Forces and potentials from energy bounds for ¹Σ⁺, ³Σ⁺ and ³Π in CB⁹⁺ at R = 0.3 bohr

Two electrons move in the continuum around fixed nuclei: C and B are a distance R apart, where R = 0.3. In atomic units Ĥ = h₁ + h₂ + 1/r₁₂, with h = −∇²/2 − 6/r_C − 5/r_B. Energies omit the nuclear repulsion, 30/0.3 = 100. The point group is C∞v, of whose rotations about the z axis only multiples of 45° are used to sort the states. In each of the sectors ¹Σ⁺ (totally symmetric), ³Σ⁺ and ³Π (transforming like x), the levels are E₀ ≤ E₁ ≤ …, with each multiplet counted once. What does an enclosure of E₀ prove about the exact state?

Bounds are rounded outwards (lower ones and ρ down, upper ones up), and the factor 2λ + 2c − s is rounded up. Relative widths come from the printed numbers.

Certified lower bounds on the levels of h include −36.571 (1σ), −19.225 (2σ), −13.469 (1π), −11.526 (3σ), −7.623 (4σ), −6.821 (2π) and −6.229 (3π). Their sums bound the levels of Ĥ, as the repulsion is positive. Bazley's projection, 1/r₁₂ ≥ (Q r₁₂ Q)⁻¹ with Q spanned by the pairs of 25 orbitals, restores part of it:

sector | some low configurations without repulsion | Bazley's E₀ ≥ | Bazley's E₁ ≥
¹Σ⁺ | (1σ)² −73.142, 1σ 2σ −55.796, 1σ 3σ −48.097 | −69.469 | −52.537
³Σ⁺ | 1σ 2σ −55.796, 1σ 3σ −48.097, 1σ 4σ −44.194 | −53.534 | −46.615
³Π | 1σ 1π −50.040, 1σ 2π −43.392, 1σ 3π −42.800 | −48.130 | −42.255

A normalized ψ of K correlated Gaussians has λ = ⟨Ĥ⟩ and r = (Ĥ − λ)ψ. Even with half its kinetic energy, h is certified to stay above −55. So with T the electrons' kinetic energy and any s > 0, Ĥ + c ≥ (T + s)/2 for c = 110 + s/2. Given ρ ≤ E₁ and μ ≥ ⟨r|(Ĥ + c)⁻¹|r⟩, the weighted Temple inequality bounds λ − E₀ by ε = μ(ρ + c)/(ρ − λ). Where Bazley's bound on E₀ is closer, ε is the distance to that. The part χ of ψ orthogonal to the exact state lies above ρ and has ⟨χ|Ĥ − E₀|χ⟩ ≤ ε, so ‖χ‖² ≤ b = ε/(ρ − λ) and ⟨χ|T|χ⟩ ≤ τ = 2ε + (2λ + 2c − s)b. By hydrogen's inequality ⟨χ|1/r|χ⟩ ≤ ‖χ‖‖∇χ‖, its 1/r₁₂ is at most √(bτ), and its Σ1/r over both electrons twice that. For an operator A ≥ 0, √⟨A⟩ obeys the triangle inequality, so the exact mean lies between the two values (√⟨ψ|A|ψ⟩ ± √⟨χ|A|χ⟩)², once the larger is divided by 1 − b. Each step is rounded outwards, with μ covering the rounding of λ, and each ± has one more unit in its last digit for the rounding of the root before it.

¹Σ⁺ has ρ = −52.54, s = 20 and c = 120. Some smaller bases give:

K | λ | μ | ε | b | τ | √(T in ψ) ± √τ | exact T
32 | −69.1912 | 0.00941 | 0.0382 | 0.00230 | 0.265 | 6.374 ± 0.516 | [34, 48]
64 | −69.19452 | 0.000734 | 0.00298 | 0.000179 | 0.0206 | 6.374 ± 0.145 | [38.8, 42.6]
128 | −69.194770 | 5.69×10⁻⁵ | 0.000231 | 1.39×10⁻⁵ | 0.00160 | 6.3744 ± 0.0401 | [40.1, 41.2]

At K = 256 (45 s), λ = −69.1947887 and μ = 6.18×10⁻⁶. Rounding up, ε = 0.0000251, b = 0.0000251/16.6547887 = 1.51×10⁻⁶, τ = 2·0.0000251 + 81.62·1.51×10⁻⁶ = 0.000174 and √(bτ) = 1.63×10⁻⁵.

A | mean in ψ | its root ± √(bound in χ) | exact mean | relative width
T | 40.63287 | 6.3744 ± 0.0133 | [40.46, 40.81] | 0.86%
1/r₁₂ | 3.834128 | 1.95809 ± 0.00405 | [3.818, 3.850] | 0.83%
Σ1/r_C | 11.181318 | 3.34385 ± 0.00572 | [11.143, 11.220] | 0.69%
Σ1/r_B | 9.314777 | 3.05201 ± 0.00572 | [9.279, 9.350] | 0.76%

³Σ⁺ has ρ = −46.62, s = 20 and c = 120. Some smaller bases give:

K | λ | μ | ε | b | τ | √(T in ψ) ± √τ | exact T
32 | −53.475 | 0.0225 | 0.059 | 0.00861 | 1.10 | 6.60 ± 1.06 | [30, 60]
64 | −53.4838 | 0.00168 | 0.0180 | 0.00263 | 0.334 | 6.596 ± 0.579 | [36, 52]
128 | −53.48437 | 0.000170 | 0.00182 | 0.000266 | 0.0338 | 6.596 ± 0.185 | [41.1, 46.0]

At K = 256 (42 s), λ = −53.484420 and μ = 2.52×10⁻⁵. Rounding up, ε = 0.000270, b = 0.000270/6.864420 = 3.94×10⁻⁵, τ = 2·0.000270 + 113.04·3.94×10⁻⁵ = 0.00500 and √(bτ) = 0.000444.

A | mean in ψ | its root ± √(bound in χ) | exact mean | relative width
T | 43.51156 | 6.5963 ± 0.0709 | [42.5, 44.5] | 4.6%
1/r₁₂ | 2.27345 | 1.5078 ± 0.0212 | [2.20, 2.34] | 6.2%
Σ1/r_C | 9.33283 | 3.0550 ± 0.0299 | [9.15, 9.52] | 4.0%
Σ1/r_B | 8.65449 | 2.9419 ± 0.0299 | [8.47, 8.84] | 4.3%

³Π has ρ = −42.26, s = 20 and c = 120 (its Gaussians also reach ³Φ, which Bazley's bound puts above −41.671). Some smaller bases give:

K | λ | μ | ε | b | τ | √(T in ψ) ± √τ | exact T
32 | −48.0997 | 0.00626 | 0.0303 | 0.00519 | 0.704 | 5.583 ± 0.841 | [22, 42]
64 | −48.1019 | 0.00105 | 0.0140 | 0.00240 | 0.326 | 5.583 ± 0.572 | [25, 38]
128 | −48.10229 | 0.000204 | 0.00272 | 0.000466 | 0.0632 | 5.583 ± 0.253 | [28.4, 34.1]

At K = 256 (51 s), λ = −48.102356 and μ = 5.01×10⁻⁵. Rounding up, ε = 0.000667, b = 0.000667/5.842356 = 0.000115, τ = 2·0.000667 + 123.80·0.000115 = 0.0156 and √(bτ) = 0.00134.

A | mean in ψ | its root ± √(bound in χ) | exact mean | relative width
T | 31.1739 | 5.583 ± 0.126 | [29.7, 32.6] | 9.3%
1/r₁₂ | 1.88892 | 1.3744 ± 0.0368 | [1.78, 2.00] | 12%
Σ1/r_C | 7.86590 | 2.8046 ± 0.0519 | [7.57, 8.17] | 7.6%
Σ1/r_B | 6.79395 | 2.6065 ± 0.0519 | [6.52, 7.07] | 8.1%

The total energy E is E₀ ∈ [λ − ε, λ] plus the centres' own 100. The virial theorem gives the force on a uniform stretch, −R dE/dR = E + ⟨T⟩:

state | E | E + ⟨T⟩ | dE/dR | the frame tends to
¹Σ⁺ | [30.8051, 30.8053] | [71.2651, 71.6153] | [−238.8, −237.5] | expand
³Σ⁺ | [46.5153, 46.5156] | [89.0153, 91.0156] | [−303.4, −296.7] | expand
³Π | [51.8969, 51.8977] | [81.5969, 84.4977] | [−281.7, −271.9] | expand

The exact means are ordered as follows.
T: ³Π < ¹Σ⁺ < ³Σ⁺
1/r₁₂: ³Π < ³Σ⁺ < ¹Σ⁺
Σ1/r_C: ³Π < ³Σ⁺ < ¹Σ⁺
Σ1/r_B: ³Π < ³Σ⁺ < ¹Σ⁺